Replacing the long-range repulsion in a C₁₀H₁₀ non-Kekulé diradical with one hexagon by a short-range lower bound

The molecule is C₁₀H₁₀, with the SMILES [CH2]C([CH2])=Cc1ccccc1. Its 10 carbons, numbered in that order, have one π orbital each, and the 10 bonds are 1–2–3, 4–5–…–10, 2–4 and 5–10. The Hamiltonian is H = −t Σ hᵢⱼ + U Σ nᵢ↑nᵢ↓ + Σ Vᵢⱼ(nᵢ − 1)(nⱼ − 1), where hᵢⱼ = Σσ (c†ᵢσ cⱼσ + h.c.) hops along a bond. Here t = 2.4 eV and U = 11.26 eV. The geometry is idealized as flat, with bonds of 1.4 Å, regular rings, radial bonds from the rings and 120° angles in the chains; 1–2–4–5 and 2–4–5–10 are trans. The last sum has each pair of atoms once. At r Å apart, Vᵢⱼ is Ohno's form U/√(1 + (Ur/14.4)²) rounded to 0.01 eV, which at the shortest distances gives 7.59 eV at 1.40 Å, 5.25 eV at 2.425 Å and 4.68 eV at 2.80 Å.

E₀ is the lowest energy of this finite Pariser–Parr–Pople model with 10 π electrons. How much of the repulsion can a short-range model keep, while staying below it as an operator?

Bounds are rounded outwards (lower ones down, upper ones up), and the uniform repulsion W is rounded down. Errors come from the printed numbers.

Up to one-body terms the repulsion is ½Σᵢⱼ Vᵢⱼnᵢnⱼ, with Vᵢᵢ = U. Some of its rows are:
atom 1: 11.26, 7.59, 5.25, 5.25, 3.67, 3.28, 2.51, 2.20, 2.31, 2.87
atom 2: 7.59, 11.26, 7.59, 7.59, 5.25, 4.68, 3.28, 2.77, 2.87, 3.67
atom 3: 5.25, 7.59, 11.26, 5.25, 4.68, 5.25, 3.67, 2.87, 2.77, 3.28
atom 4: 5.25, 7.59, 5.25, 11.26, 7.59, 5.25, 3.67, 3.28, 3.67, 5.25
atom 5: 3.67, 5.25, 4.68, 7.59, 11.26, 7.59, 5.25, 4.68, 5.25, 7.59
atom 6: 3.28, 4.68, 5.25, 5.25, 7.59, 11.26, 7.59, 5.25, 4.68, 5.25
atom 7: 2.51, 3.28, 3.67, 3.67, 5.25, 7.59, 11.26, 7.59, 5.25, 4.68
atom 8: 2.20, 2.77, 2.87, 3.28, 4.68, 5.25, 7.59, 11.26, 7.59, 5.25

Put xᵢ = nᵢ − 1, so that Σxᵢ = 0; all eigenvalues below are on such neutral vectors. If V − W is positive semidefinite on them, dropping ½x·(V − W)x can only lower the energy. This is Onsager's argument, and it leaves the repulsion W and a one-body potential. The simpler model's ground state, tried in the full H, also gives an upper bound. A uniform on-site W can be as large as V's least eigenvalue, 1.788 eV, whose charge pattern is (0.03, −0.17, 0.01, 0.26, −0.55, 0.40, −0.34, 0.31, −0.32, 0.36). With W = 1.78 eV, the dropped term's mean in H's numerical ground state is spread over V's eigenvectors as follows.

eigenvalue v | ⟨x²⟩ along it | ½(v − 1.78)⟨x²⟩
1.788 | 0.8171 | 0.003
2.218 | 0.5930 | 0.130
2.780 | 0.5310 | 0.266
3.041 | 0.5427 | 0.342
4.823 | 0.3058 | 0.465
5.782 | 0.2303 | 0.461
8.768 | 0.2005 | 0.701
9.642 | 0.1955 | 0.769
18.460 | 0.0514 | 0.429

A small semidefinite program then chooses, for each of three ranges, a W that is positive semidefinite on neutral vectors and makes that mean nearly least, and V − W ⪰ 0 is checked exactly after rounding. The table has each entry where some W isn't 0.

atom or pair | V | W on-site | W up to one bond | W up to two bonds
1 | 11.26 | 6.11 | 5.62 | 9.25
2 | 11.26 | 0.71 | 5.76 | 7.65
3 | 11.26 | 4.97 | 4.78 | 5.97
4 | 11.26 | 3.59 | 4.14 | 7.57
5 | 11.26 | 0.67 | 2.76 | 4.85
6 | 11.26 | 1.82 | 3.93 | 4.81
7 | 11.26 | 2.19 | 5.65 | 7.16
8 | 11.26 | 1.68 | 4.22 | 8.07
9 | 11.26 | 1.91 | 5.10 | 6.94
10 | 11.26 | 2.43 | 5.14 | 5.10
1–2 | 7.59 | 0 | 2.55 | 5.20
2–3 | 7.59 | 0 | 2.12 | 3.53
2–4 | 7.59 | 0 | 1.78 | 4.22
4–5 | 7.59 | 0 | 0.81 | 2.57
5–6 | 7.59 | 0 | 0.84 | 1.43
5–10 | 7.59 | 0 | 1.15 | 1.57
6–7 | 7.59 | 0 | 1.89 | 2.58
7–8 | 7.59 | 0 | 1.81 | 4.03
8–9 | 7.59 | 0 | 1.44 | 3.94
9–10 | 7.59 | 0 | 2.17 | 2.47
1–3 | 5.25 | 0 | 0 | 2.53
1–4 | 5.25 | 0 | 0 | 2.84
2–5 | 5.25 | 0 | 0 | 0.62
3–4 | 5.25 | 0 | 0 | 1.83
4–6 | 5.25 | 0 | 0 | 0.49
4–10 | 5.25 | 0 | 0 | 0.69
5–7 | 5.25 | 0 | 0 | 0.15
5–9 | 5.25 | 0 | 0 | 0.12
6–8 | 5.25 | 0 | 0 | 0.94
6–10 | 5.25 | 0 | 0 | −0.25
7–9 | 5.25 | 0 | 0 | 1.24
8–10 | 5.25 | 0 | 0 | 0.87

Each interacting model's energy is certified by Barta's inequality in Lieb's cone of spin-reflection-positive states, in about 0.1 s. The best determinant found, with Sᶻ = 1, gives −19.981 eV, which is 1.018 eV above the last row's upper bound. Errors are measured from that bound, as shares of this correlation energy.

W | largest eigenvalue of V − W | dropped term's mean in H's state | Σ⟨nᵢ↑nᵢ↓⟩ in the simpler model | E₀ ≥ | E₀ ≤ | lower bound's error
none (Hartree) | 18.46 | 6.651 | degenerate | −28.961 | – | 782%
uniform on-site | 16.68 | 3.566 | 2.02 | −25.159 | −20.246 | 409%
on-site | 15.78 | 2.826 | 1.92 | −24.262 | −20.443 | 321%
up to one bond | 10.16 | 1.353 | 1.85 | −22.458 | −20.878 | 143%
up to two bonds | 3.72 | 0.428 | 1.77 | −21.445 | −20.981 | 44%
all of V | 0.00 | 0.000 | 1.73 | −21.000 | −20.999 | –

Cutting V off in the fluctuations x, while keeping the one-body potential, isn't safe. Taking U alone or U and the bonds' Vᵢⱼ as W leaves least eigenvalues of −9.47 and −11.78 eV in V − W, and gives energies of about −12.019 and −25.375 eV, the first of which is above E₀.